Example 1. Bounds on the energy as S–H2, S–H3 and S–H4 change: the sulfonium ion, in 6-31G*

The sulfonium ion (H₃S⁺, SMILES [SH3+]). Its nuclei are fixed at these points, in Å:
S 0 0.115 0
H2 −0.571 −0.615 −0.989
H3 1.142 −0.615 0
H4 −0.571 −0.615 0.989
We keep 8 electrons in 19 localized RHF/6-31G* orbitals, and freeze 10 core electrons. They are 4 filled, 3 empty valence and 12 outer. We vary S–H2, S–H3 and S–H4, and find the orbitals anew at each point.

At each point H is the Hamiltonian in those orbitals, defined by its integrals rounded to doubles, and E₀ is its lowest singlet energy, in this finite basis and not the continuum. Energies are in millihartree, measured from −398.93844 hartree. Hartree–Fock means the solution that our iterations reach, which need not be the lowest. Bounds are proved, rounding errors included, and other numbers are only computed. The bounds are rounded outwards, and the windows between them come from the printed numbers. A solve can stop short of its optimum, usually by under 0.1 millihartree, so two solves of the same program can differ slightly.

A lower bound L comes from a semidefinite program that writes H − L as a sum of squares, plus terms that vanish at this electron number and spin. The P, Q and G conditions supply the squares O†O in which O is a sum of terms a_p a_q (P), of terms a†_p a†_q (Q), or of terms a†_p a_q and a constant (G). The T2′ condition supplies (C + u)†(C + u) + (C + v)(C + v)†, whose three-body parts cancel. Here C is a sum of cubic terms a†_p a_q a_r, and u and v are sums of single annihilators. The T1 condition supplies C†C + CC† with C a sum of terms a_p a_q a_r. For a singlet, T1 and T2′ each split by the spin of C, into a doublet and a quartet part. The quartet part of T2′ has no u or v, so it is plain T2. The dual program minimizes the energy over one- and two-electron density matrices that give the vanishing terms a zero mean and no allowed square a negative one. No real state need have these relaxed density matrices. A square's mean is a quadratic form in its coefficients, so each condition says that this form's matrix has no negative eigenvalue. To write it, we normal-order the terms with respect to Hartree–Fock, and count distinct products of spin-orbital operators as orthonormal.

In the tables of lower bounds, each row adds its own conditions to P, Q and G. T2′ there means its doublet part. Some rows restrict the index triples pqr of C, but not u and v. Occupied means filled in Hartree–Fock, and outer orbitals are the empty ones beyond the valence shells. Before the bound comes the lowest eigenvalue of the added matrix at the relaxed density matrices of P, Q and G (in the last row, of T1 and the T2 quartet at those of T2′), in thousandths. A negative eigenvalue is a violation, and any above −0.05 is shown as 0. The charge is the net charge of H2, H3 and H4, from intrinsic atomic orbitals (built on a minimal ANO-RCC basis), with each outer orbital counted on its own atom.

Upper bounds come from selected-CI trial states of up to about a million determinants. For each state we try two or more choices of orbitals and starting point, suggested by a rough solve with the whole T2′ doublet, and keep the most promising. The number in brackets after each upper bound is the state's second-order perturbation correction, which estimates how far the bound is from the truth, unless the search has missed a lower state. Where a second-order correction has too many terms to sum, we estimate it from a random sample of them. After the rough solve, each solve starts near the trial state's density matrices or from an earlier solution, so a relaxed value that hardly affects the lower bound can stay too close to the trial state's.

To gauge the correlation, we look at some of the strongest pair excitations, which move both electrons of a filled orbital i to an empty one a. Each couples to Hartree–Fock by K = (ia|ia) and lies Δ above it, so mixing in that one alone changes the energy by Δ/2 − √(Δ²/4 + K²). We also test some standard approximations, for the same H, against the bounds, and round them towards the bounds. The Hartree–Fock and coupled-cluster equations have several solutions, and we give the ones that our iterations reach. Our Hartree–Fock solution need not be the lowest, and the approximations' errors depend on it. A leading U means that the method starts from unrestricted Hartree–Fock. Such a method mixes spins, so it may describe a lower state of another spin. We seek an unrestricted Hartree–Fock solution from ten random starts, go on with the most promising, and give it wherever it converges to more than 0.1 below the restricted one. We discard a search that doesn't converge, even if it has already gone far lower.

At 1.36 Å.
Hartree–Fock gives 0.0.
Pair excitations: σ(S–H3) → σ*(S–H3) has K = 134 and Δ = 1370, which give −13.0; sp(S) → outer dx²−y²(S) has K = 73 and Δ = 2437, which give −2.2.
Approximations: MP2 −121.2, CCSD −146.8, CCSD(T) −149.8.
The trial state has the natural occupations …, 1.96, 1.95, 0.04, 0.04, … and the charge 0.50, and gives E₀ ≤ −150.3 (−0.04).
conditions | T2′ triples | lowest eigenvalue | E₀ ≥ | window | relaxed charge
P, Q and G alone | 0 | – | −188.6 | 38.3 | 0.51
T1 | – | −9.6 | −180.1 | 29.8 | 0.51
T2 quartet | – | −7.2 | −172.1 | 21.8 | 0.51
T2′ with p occupied | 1444 | −21.4 | −168.6 | 18.3 | 0.50
T2′ with at least one index occupied | 3484 | −23.3 | −152.6 | 2.3 | 0.50
T2′ with at most one outer index | 2107 | −15.3 | −158.0 | 7.7 | 0.51
T2′ in full | 6859 | −23.5 | −151.3 | 1.0 | 0.50
T2′, T1 and the T2 quartet | – | 0 | −151.3 | 1.0 | 0.50
Too high: MP2 by at least 29.1, CCSD by at least 3.5 and CCSD(T) by at least 0.5.

At 1.55 Å, where the nuclei that differ from the full geometry above are at H2 −0.653 −0.72 −1.131; H3 1.306 −0.72 0; H4 −0.653 −0.72 1.131.
Hartree–Fock gives 53.8.
Pair excitations: σ(S–H3) → σ*(S–H3) has K = 139 and Δ = 1056, which give −18.0; sp(S) → outer dx²−y²(S) has K = 69 and Δ = 2537, which give −1.9.
Approximations: MP2 −78.4, CCSD −108.1, CCSD(T) −112.1.
The trial state has the natural occupations …, 1.94, 1.94, 0.06, 0.06, … and the charge 0.61, and gives E₀ ≤ −112.9 (−0.04).
conditions | T2′ triples | lowest eigenvalue | E₀ ≥ | window | relaxed charge
P, Q and G alone | 0 | – | −153.4 | 40.5 | 0.61
T1 | – | −10.2 | −145.3 | 32.4 | 0.61
T2 quartet | – | −7.5 | −137.6 | 24.7 | 0.61
T2′ with p occupied | 1444 | −24.6 | −134.6 | 21.7 | 0.60
T2′ with at least one index occupied | 3484 | −26.7 | −116.0 | 3.1 | 0.61
T2′ with at most one outer index | 2107 | −18.8 | −120.9 | 8.0 | 0.61
T2′ in full | 6859 | −27.1 | −114.2 | 1.3 | 0.61
T2′, T1 and the T2 quartet | – | 0 | −114.2 | 1.3 | 0.61
Too high: MP2 by at least 34.5, CCSD by at least 4.8 and CCSD(T) by at least 0.8.

At 1.80 Å, where the nuclei that differ from the full geometry above are at H2 −0.758 −0.854 −1.313; H3 1.517 −0.854 0; H4 −0.758 −0.854 1.313.
Hartree–Fock gives 171.5, and unrestricted 171.1 with ⟨S²⟩ = 0.18.
Pair excitations: σ(S–H3) → σ*(S–H3) has K = 141 and Δ = 766, which give −25.1; s(S) → outer dxy(S) has K = 67 and Δ = 2697, which give −1.7.
Approximations: MP2 22.7, CCSD −14.3, CCSD(T) −20.6, UMP2 30.9, UCCSD −13.7, UCCSD(T) −20.2.
The trial state has the natural occupations …, 1.90, 1.90, 0.10, 0.10, … and the charge 0.68, and gives E₀ ≤ −21.8 (−0.05).
conditions | T2′ triples | lowest eigenvalue | E₀ ≥ | window | relaxed charge
P, Q and G alone | 0 | – | −65.7 | 43.9 | 0.67
T1 | – | −10.8 | −58.0 | 36.2 | 0.67
T2 quartet | – | −8.8 | −50.6 | 28.8 | 0.67
T2′ with p occupied | 1444 | −27.4 | −48.8 | 27.0 | 0.66
T2′ with at least one index occupied | 3484 | −30.0 | −26.3 | 4.5 | 0.67
T2′ with at most one outer index | 2107 | −22.5 | −30.4 | 8.6 | 0.68
T2′ in full | 6859 | −30.8 | −23.7 | 1.9 | 0.68
T2′, T1 and the T2 quartet | – | 0 | −23.7 | 1.9 | 0.68
Too high: MP2 by at least 44.5, CCSD by at least 7.5, CCSD(T) by at least 1.2, UMP2 by at least 52.7, UCCSD by at least 8.1 and UCCSD(T) by at least 1.6.

At 2.10 Å, where the nuclei that differ from the full geometry above are at H2 −0.885 −1.016 −1.532; H3 1.769 −1.016 0; H4 −0.885 −1.016 1.532.
Hartree–Fock gives 313.3, and unrestricted 252.4 with ⟨S²⟩ = 1.79.
Pair excitations: σ(S–H2) → σ*(S–H2) has K = 143 and Δ = 544, which give −35.3; s(S) → outer dyz(S) has K = 64 and Δ = 2765, which give −1.5.
Approximations: MP2 140.2, CCSD 91.3, CCSD(T) 80.1, UMP2 164.3, UCCSD 99.9, UCCSD(T) 90.8.
The trial state has the natural occupations …, 1.81, 1.81, 0.18, 0.18, … and the charge 0.65, and gives E₀ ≤ 78.4 (−0.06).
conditions | T2′ triples | lowest eigenvalue | E₀ ≥ | window | relaxed charge
P, Q and G alone | 0 | – | 29.4 | 49.0 | 0.63
T1 | – | −16.1 | 36.8 | 41.6 | 0.64
T2 quartet | – | −15.3 | 44.6 | 33.8 | 0.64
T2′ with p occupied | 1444 | −30.2 | 45.0 | 33.4 | 0.63
T2′ with at least one index occupied | 3484 | −33.5 | 71.5 | 6.9 | 0.64
T2′ with at most one outer index | 2107 | −29.8 | 68.6 | 9.8 | 0.65
T2′ in full | 6859 | −36.0 | 75.6 | 2.8 | 0.64
T2′, T1 and the T2 quartet | – | 0 | 75.6 | 2.8 | 0.64
Too high: MP2 by at least 61.8, CCSD by at least 12.9, CCSD(T) by at least 1.7, UMP2 by at least 85.9, UCCSD by at least 21.5 and UCCSD(T) by at least 12.4.

At 2.50 Å, where the nuclei that differ from the full geometry above are at H2 −1.053 −1.232 −1.824; H3 2.106 −1.232 0; H4 −1.053 −1.232 1.824.
Hartree–Fock gives 471.5, and unrestricted 284.8 with ⟨S²⟩ = 2.59.
Pair excitations: σ(S–H4) → σ*(S–H4) has K = 146 and Δ = 379, which give −49.7; s(S) → outer dyz(S) has K = 62 and Δ = 2818, which give −1.4.
Approximations: MP2 256.3, CCSD 185.2, CCSD(T) 159.4, UMP2 213.4, UCCSD 183.8, UCCSD(T) 179.1.
The trial state has the natural occupations …, 1.61, 1.60, 0.39, 0.38, … and the charge 0.44, and gives E₀ ≤ 164.3 (−0.04).
conditions | T2′ triples | lowest eigenvalue | E₀ ≥ | window | relaxed charge
P, Q and G alone | 0 | – | 111.4 | 52.9 | 0.46
T1 | – | −32.3 | 117.7 | 46.6 | 0.47
T2 quartet | – | −32.8 | 125.5 | 38.8 | 0.46
T2′ with p occupied | 1444 | −47.3 | 125.4 | 38.9 | 0.46
T2′ with at least one index occupied | 3484 | −64.4 | 154.3 | 10.0 | 0.44
T2′ with at most one outer index | 2107 | −64.5 | 153.2 | 11.1 | 0.46
T2′ in full | 6859 | −67.9 | 160.6 | 3.7 | 0.45
T2′, T1 and the T2 quartet | – | −0.2 | 160.6 | 3.7 | 0.45
Too low: CCSD(T) by at least 1.2. Too high: MP2 by at least 92.0, CCSD by at least 20.9, UMP2 by at least 49.1, UCCSD by at least 19.5 and UCCSD(T) by at least 14.8.

At 3.00 Å, where the nuclei that differ from the full geometry above are at H2 −1.264 −1.501 −2.189; H3 2.528 −1.501 0; H4 −1.264 −1.501 2.189.
Hartree–Fock gives 618.1, and unrestricted 297.8 with ⟨S²⟩ = 2.89.
Pair excitations: σ(S–H2) → σ*(S–H2) has K = 154 and Δ = 276, which give −68.8; s(S) → outer dxy(S) has K = 60 and Δ = 2844, which give −1.3.
Approximations: MP2 331.0, CCSD 180.6, CCSD(T) 56.8, UMP2 231.7, UCCSD 212.9, UCCSD(T) 211.5.
The trial state has the natural occupations …, 1.31, 1.29, 0.70, 0.68, … and the charge 0.15, and gives E₀ ≤ 206.7 (−0.02).
conditions | T2′ triples | lowest eigenvalue | E₀ ≥ | window | relaxed charge
P, Q and G alone | 0 | – | 160.4 | 46.3 | 0.24
T1 | – | −52.4 | 164.8 | 41.9 | 0.24
T2 quartet | – | −62.1 | 171.3 | 35.4 | 0.22
T2′ with p occupied | 1444 | −82.0 | 171.1 | 35.6 | 0.22
T2′ with at least one index occupied | 3484 | −108.9 | 196.7 | 10.0 | 0.17
T2′ with at most one outer index | 2107 | −117.0 | 197.1 | 9.6 | 0.18
T2′ in full | 6859 | −119.2 | 204.1 | 2.6 | 0.16
T2′, T1 and the T2 quartet | – | −0.3 | 204.1 | 2.6 | 0.16
Too low: CCSD by at least 23.5 and CCSD(T) by at least 147.3. Too high: MP2 by at least 124.3, UMP2 by at least 25.0, UCCSD by at least 6.2 and UCCSD(T) by at least 4.8.

The best bounds put the energy relative to 1.36 Å in these intervals.
point | at least | at most
1.55 Å | 36.1 | 38.4
1.80 Å | 126.6 | 129.5
2.10 Å | 225.9 | 229.7
2.50 Å | 310.9 | 315.6
3.00 Å | 354.4 | 358.0
They prove that 1.36 Å is the lowest of these points.

Example 2. Bounds on the energy as the spacing changes: H₁₀²⁺ on a triangular lattice with spacing 0.80 Å (singlet), in 6-31G

The definitions and methods carry over from above, with every symbol now referring to this example.

H₁₀²⁺, on the sites (0,3), (1,3), (1,4), (2,2), (2,3), (3,2), (3,3), (4,1), (4,2), (5,0) of a triangular lattice (axes at 60°) with spacing 0.80 Å. Its nuclei are fixed at these points, in Å:
H1 −0.693 −1.647 0
H2 −0.194 −1.022 0
H3 0.597 −1.141 0
H4 −0.487 −0.277 0
H5 0.304 −0.396 0
H6 0.012 0.349 0
H7 0.803 0.229 0
H8 −0.28 1.093 0
H9 0.511 0.974 0
H10 −0.573 1.838 0
We keep all 8 electrons in 20 localized RHF/6-31G orbitals. They are 4 filled, 6 empty valence and 10 outer. We vary the spacing, and find the orbitals anew at each point.

Energies are in millihartree, measured from −3.80946 hartree.

In the tables of lower bounds, each row adds its own conditions to P, Q and G. Before the bound comes the lowest eigenvalue of the added matrix at the relaxed density matrices of P, Q and G, in thousandths.

Our Hartree–Fock solution need not be the lowest, and the approximations' errors depend on it.

At 0.80 Å.
Hartree–Fock gives 0.0, and unrestricted −4.8 with ⟨S²⟩ = 0.46.
Pair excitations: σ(H9–H8–H10) → σ*(H8–H10) has K = 129 and Δ = 1930, which give −8.6; σ(H1–H2–H3) → σ*(H2–H3) has K = 124 and Δ = 2313, which give −6.6.
Approximations: MP2 −121.5, CCSD −149.4, CCSD(T) −153.5, UMP2 −112.4, UCCSD −147.9, UCCSD(T) −152.9.
The trial state has the natural occupations …, 1.94, 1.89, 0.11, 0.04, …, and gives E₀ ≤ −154.4 (−0.03).
conditions | T2′ triples | lowest eigenvalue | E₀ ≥ | window
P, Q and G alone | 0 | – | −195.6 | 41.2
T2 quartet | – | −7.8 | −177.0 | 22.6
T2′ with at least one index occupied | 3904 | −22.2 | −158.1 | 3.7
T2′ in full | 8000 | −23.1 | −155.7 | 1.3
Too high: MP2 by at least 32.9, CCSD by at least 5.0, CCSD(T) by at least 0.9, UMP2 by at least 42.0, UCCSD by at least 6.5 and UCCSD(T) by at least 1.5.

At 0.95 Å, where the nuclei that differ from the full geometry above are at H2 −0.101 −0.904 0; H3 0.839 −1.046 0; H4 −0.448 −0.02 0; H5 0.491 −0.161 0; H6 0.144 0.723 0; H7 1.084 0.581 0; H8 −0.203 1.607 0; H9 0.736 1.466 0; H10 −0.55 2.491 0.
Hartree–Fock gives −284.5, and unrestricted −303.1 with ⟨S²⟩ = 0.83.
Pair excitations: σ(H9–H8–H10) → σ*(H8–H10) has K = 122 and Δ = 1492, which give −9.9; σ(H1–H2–H3) → σ*(H2–H3) has K = 120 and Δ = 1755, which give −8.2.
Approximations: MP2 −408.2, CCSD −440.9, CCSD(T) −446.4, UMP2 −400.1, UCCSD −437.8, UCCSD(T) −443.9.
The trial state has the natural occupations …, 1.91, 1.85, 0.16, 0.05, …, and gives E₀ ≤ −447.7 (−0.04).
conditions | T2′ triples | lowest eigenvalue | E₀ ≥ | window
P, Q and G alone | 0 | – | −495.1 | 47.4
T2 quartet | – | −13.2 | −474.7 | 27.0
T2′ with at least one index occupied | 3904 | −36.3 | −453.2 | 5.5
T2′ in full | 8000 | −38.1 | −449.9 | 2.2
Too high: MP2 by at least 39.5, CCSD by at least 6.8, CCSD(T) by at least 1.3, UMP2 by at least 47.6, UCCSD by at least 9.9 and UCCSD(T) by at least 3.8.

At 1.20 Å, where the nuclei that differ from the full geometry above are at H2 0.055 −0.709 0; H3 1.241 −0.887 0; H4 −0.384 0.408 0; H5 0.803 0.23 0; H6 0.364 1.347 0; H7 1.551 1.168 0; H8 −0.075 2.464 0; H9 1.112 2.285 0; H10 −0.513 3.581 0.
Hartree–Fock gives −369.9, and unrestricted −422.8 with ⟨S²⟩ = 1.33.
Pair excitations: σ(H9–H8–H10) → σ*(H8–H10) has K = 114 and Δ = 1040, which give −12.3; σ(H1–H2–H3) → σ*(H2–H3) has K = 116 and Δ = 1183, which give −11.3.
Approximations: MP2 −496.6, CCSD −538.7, CCSD(T) −547.1, UMP2 −496.8, UCCSD −540.9, UCCSD(T) −545.6.
The trial state has the natural occupations …, 1.86, 1.71, 0.29, 0.09, …, and gives E₀ ≤ −549.9 (−0.05).
conditions | T2′ triples | lowest eigenvalue | E₀ ≥ | window
P, Q and G alone | 0 | – | −612.0 | 62.1
T2 quartet | – | −31.3 | −588.5 | 38.6
T2′ with at least one index occupied | 3904 | −66.4 | −562.1 | 12.2
T2′ in full | 8000 | −71.3 | −555.8 | 5.9
Too high: MP2 by at least 53.3, CCSD by at least 11.2, CCSD(T) by at least 2.8, UMP2 by at least 53.1, UCCSD by at least 9.0 and UCCSD(T) by at least 4.3.

At 1.45 Å, where the nuclei that differ from the full geometry above are at H2 0.211 −0.513 0; H3 1.645 −0.729 0; H4 −0.319 0.837 0; H5 1.115 0.621 0; H6 0.585 1.971 0; H7 2.019 1.755 0; H8 0.055 3.32 0; H9 1.489 3.104 0; H10 −0.475 4.67 0.
Hartree–Fock gives −291.9, and unrestricted −391.7 with ⟨S²⟩ = 1.78.
Pair excitations: σ(H9–H8–H10) → σ*(H8–H10) has K = 113 and Δ = 770, which give −16.2; σ(H1–H2–H3) → σ*(H2–H3) has K = 117 and Δ = 839, which give −16.0.
Approximations: MP2 −426.9, CCSD −485.0, CCSD(T) −499.6, UMP2 −448.5, UCCSD −497.2, UCCSD(T) −501.6.
The trial state has the natural occupations …, 1.79, 1.31, 0.68, 0.17, …, and gives E₀ ≤ −504.2 (−0.05).
conditions | T2′ triples | lowest eigenvalue | E₀ ≥ | window
P, Q and G alone | 0 | – | −575.5 | 71.3
T2 quartet | – | −48.0 | −552.6 | 48.4
T2′ with at least one index occupied | 3904 | −94.2 | −525.4 | 21.2
T2′ in full | 8000 | −102.0 | −516.2 | 12.0
Too high: MP2 by at least 77.3, CCSD by at least 19.2, CCSD(T) by at least 4.6, UMP2 by at least 55.7, UCCSD by at least 7.0 and UCCSD(T) by at least 2.6.

At 1.75 Å, where the nuclei that differ from the full geometry above are at H2 0.398 −0.279 0; H3 2.129 −0.539 0; H4 −0.242 1.35 0; H5 1.489 1.089 0; H6 0.849 2.718 0; H7 2.58 2.458 0; H8 0.21 4.347 0; H9 1.94 4.087 0; H10 −0.43 5.976 0.
Hartree–Fock gives −139.7, and unrestricted −308.7 with ⟨S²⟩ = 2.41.
Pair excitations: σ(H1–H2–H3) → σ*(H2–H3) has K = 123 and Δ = 586, which give −24.8; σ(H8–H10) → σ*(H8–H10) has K = 119 and Δ = 569, which give −23.9.
Approximations: MP2 −296.0, CCSD −388.2, CCSD(T) −413.0, UMP2 −347.2, UCCSD −399.2, UCCSD(T) −402.4.
The trial state has the natural occupations …, 1.64, 1.09, 0.90, 0.32, …, and gives E₀ ≤ −409.8 (−0.03).
conditions | T2′ triples | lowest eigenvalue | E₀ ≥ | window
P, Q and G alone | 0 | – | −483.3 | 73.5
T2 quartet | – | −63.1 | −464.1 | 54.3
T2′ with at least one index occupied | 3904 | −131.5 | −437.2 | 27.4
T2′ in full | 8000 | −141.4 | −425.8 | 16.0
Too high: MP2 by at least 113.8, CCSD by at least 21.6, UMP2 by at least 62.6, UCCSD by at least 10.6 and UCCSD(T) by at least 7.4. Between the bounds or within 0.1 of them: CCSD(T).

At 2.20 Å, where the nuclei that differ from the full geometry above are at H2 0.679 0.073 0; H3 2.854 −0.254 0; H4 −0.125 2.121 0; H5 2.05 1.794 0; H6 1.246 3.841 0; H7 3.422 3.514 0; H8 0.442 5.889 0; H9 2.617 5.562 0; H10 −0.362 7.937 0.
Hartree–Fock gives 100.0, and unrestricted −212.8 with ⟨S²⟩ = 3.50.
Pair excitations: σ(H4–H5–H6) → σ*(H4–H5) has K = 139 and Δ = 314, which give −52.7; σ(H8–H10) → σ*(H8–H10) has K = 136 and Δ = 375, which give −44.1.
Approximations: MP2 −113.8, CCSD −270.9, CCSD(T) −305.7, UMP2 −224.1, UCCSD −268.7, UCCSD(T) −273.3.
The trial state has the natural occupations …, 1.39, 1.02, 0.96, 0.54, …, and gives E₀ ≤ −279.2 (−0.03).
conditions | T2′ triples | lowest eigenvalue | E₀ ≥ | window
P, Q and G alone | 0 | – | −347.0 | 67.8
T2 quartet | – | −84.9 | −334.5 | 55.3
T2′ with at least one index occupied | 3904 | −192.5 | −309.9 | 30.7
T2′ in full | 8000 | −211.1 | −296.2 | 17.0
Too low: CCSD(T) by at least 9.5. Too high: MP2 by at least 165.4, CCSD by at least 8.3, UMP2 by at least 55.1, UCCSD by at least 10.5 and UCCSD(T) by at least 5.9.

The best bounds put the energy relative to 0.80 Å in these intervals.
point | at least | at most
0.95 Å | −295.5 | −292.0
1.20 Å | −401.4 | −394.2
1.45 Å | −361.8 | −348.5
1.75 Å | −271.4 | −254.1
2.20 Å | −141.8 | −123.5
They prove that 1.20 Å is the lowest of these points.